Glauber dynamics of the Ising model with mixed couplings on the Shastry–Sutherland lattice

Every site of the Shastry–Sutherland lattice (each site has 4 axial bonds and 1 diagonal bond) has a spin + or −. A configuration's weight has a factor 3/5 per axial bond with equal spins and 6/5 per diagonal bond with equal spins. At rate 1 each site is redrawn given the rest. Bound the generator's least nonzero decay rate Δ, for all large periodic systems whose sides are multiples of 6 cells.

All bounds and ranges are rounded outwards (lower limits down, upper ones up). The percentage width comes from the printed bounds.

Dobrushin's bound. A one-site difference between two coupled copies heals at rate 1. It spreads to a neighbour no faster than its influence, the total variation by which it changes that neighbour's law. So Δ ≥ 1 − Σ influence. Throughout, outside neighbours are treated as independent, even if shared or adjacent, which only adds cases. A site's law, as one neighbour (the partner) changes, with one row for each value of its odds:
other neighbours | odds +:− without the partner | P(+) if the partner is +, − | influence (decimals rounded up)
axial bond:
axial +++, diagonal + | 162:625 | 486/3611, 54/179 | 0.1671
axial +++, diagonal − | 9:50 | 27/277, 3/13 | 480/3601
axial ++−, diagonal + | 18:25 | 54/179, 6/11 | 480/1969
axial ++−, diagonal − | 1:2 | 3/13, 5/11 | 32/143
axial +−−, diagonal + | 2:1 | 6/11, 10/13 | 32/143
axial +−−, diagonal − | 25:18 | 5/11, 125/179 | 480/1969
axial −−−, diagonal + | 50:9 | 10/13, 250/277 | 480/3601
axial −−−, diagonal − | 625:162 | 125/179, 3125/3611 | 0.1671
diagonal bond:
axial ++++ | 81:625 | 486/3611, 27/277 | 0.0372
axial +++− | 9:25 | 54/179, 3/13 | 165/2327
axial ++−− | 1:1 | 6/11, 5/11 | 1/11
axial +−−− | 25:9 | 10/13, 125/179 | 165/2327
axial −−−− | 625:81 | 250/277, 3125/3611 | 0.0372
With the largest influences rounded up, 1 − (4·0.2438 + 1·1/11) is about −0.066, so it fails.

Pairs. Minus the generator is a sum H of projectors hₓ = 1 − (conditional average over site x), which commute unless adjacent, so H² ≥ H + Σ{h,h′} over bonds. Also {h,h′} ≥ −c(h + h′), with c the two sites' maximal correlation given the rest. The largest distinct values:
bond | their odds without each other | joint weights | c²
axial | 18:25, 18:25 | [[324,750], [750,625]] | 360000²/(1074·1375·1074·1375) = 0.0594
diagonal | 1:1, 1:1 | [[6,5], [5,6]] | 11²/(11·11·11·11) = 1/121
So the largest c on each bond equals the largest influence, and this gains nothing on Dobrushin.

The coefficient of h may depend on the other sites, which h leaves alone. An exact check shows {h,h′} + ah + a′h′ ≥ 0 with these a, listed by the site's odds without its partner, for partner +, −:
axial bond: 162:625 → 0.2361, 0.1538; 625:162 → 0.1538, 0.2361; 9:50 → 0.2361, 0.1203; 18:25 → 0.2523, 0.2382; 25:18 → 0.2382, 0.2523; 50:9 → 0.1203, 0.2361; 1:2 → 0.2634, 0.2071; 2:1 → 0.2071, 0.2634
diagonal bond: 81:625 → 0.0372, 0.0372; 625:81 → 0.0372, 0.0372; 9:25 → 0.071, 0.071; 25:9 → 0.071, 0.071; 1:1 → 0.091, 0.091
Over its bonds, a site's a add up, for example, to 4·0.2361 + 0.0372 = 0.9816 amid axial ++++, diagonal +; 0.1538 + 3·0.2523 + 0.071 = 0.9817 amid axial +++−, diagonal +; 2·0.2382 + 2·0.2071 + 0.091 = 0.9816 amid axial ++−−, diagonal +; 0.1203 + 3·0.2634 + 0.071 = 0.9815 amid axial +++−, diagonal −; 2·0.2382 + 2·0.2071 + 0.091 = 0.9816 amid axial ++−−, diagonal −; 0.1203 + 3·0.2634 + 0.071 = 0.9815 amid axial +−−−, diagonal +; 0.1538 + 3·0.2523 + 0.071 = 0.9817 amid axial +−−−, diagonal −. The largest possible sum is 0.9817, so Δ ≥ 0.0183.

Clusters. A semidefinite program shares the products in H² among the bonds and the connected sets of k sites, so that each set's Σb{h,h′} + Σah is ≥ 0 for every boundary. Then Δ ≥ 1 − Σa, summed over the sets that contain a site.
k | shapes | boundary cases | Δ ≥ (each a constant) | Δ ≥ (each a depends on the neighbours) | unknowns in the latter | seconds
2 | 2 | 51 | fails (≈ −0.066) | 0.0186 | 26 | 0.02
3 | 3 | 487 | fails (≈ −0.020) | 0.0513 | 143 | 0.7
Without the positive products of non-neighbours, k = 3 gives 0.0485.

Upper bound. Δ ≤ ⟨H²⟩/⟨H⟩ for any test function. Take Σεₓuₓ, with u = 1, −1 on +, − and ε changing sign across axial bonds only. With dₓ = hₓuₓ, the ratio is 1 + 2Σ_bonds Re(ε*ε′)⟨dd′⟩/Σ_sites |ε|²⟨d²⟩. Each average lies between its extremes over all boundary conditions of a surrounding patch:
patch | ⟨d²⟩ | ⟨dd′⟩ axial | ⟨dd′⟩ diagonal | Δ ≤
9 sites (0.02 s) | 0.59 to 0.786 | 0.103 to 0.174 | −0.0626 to −0.0336 | 0.434
14 sites (0.04 s) | 0.627 to 0.769 | 0.115 to 0.163 | −0.0557 to −0.0394 | 0.351
20 sites (0.4 s) | 0.666 to 0.75 | 0.126 to 0.156 | −0.0535 to −0.0434 | 0.271
Per cell, the last is 1 + (−16·0.126 − 4·0.0434)/(4·0.75). So 0.0513 ≤ Δ ≤ 0.271, a width of 81% of the upper bound.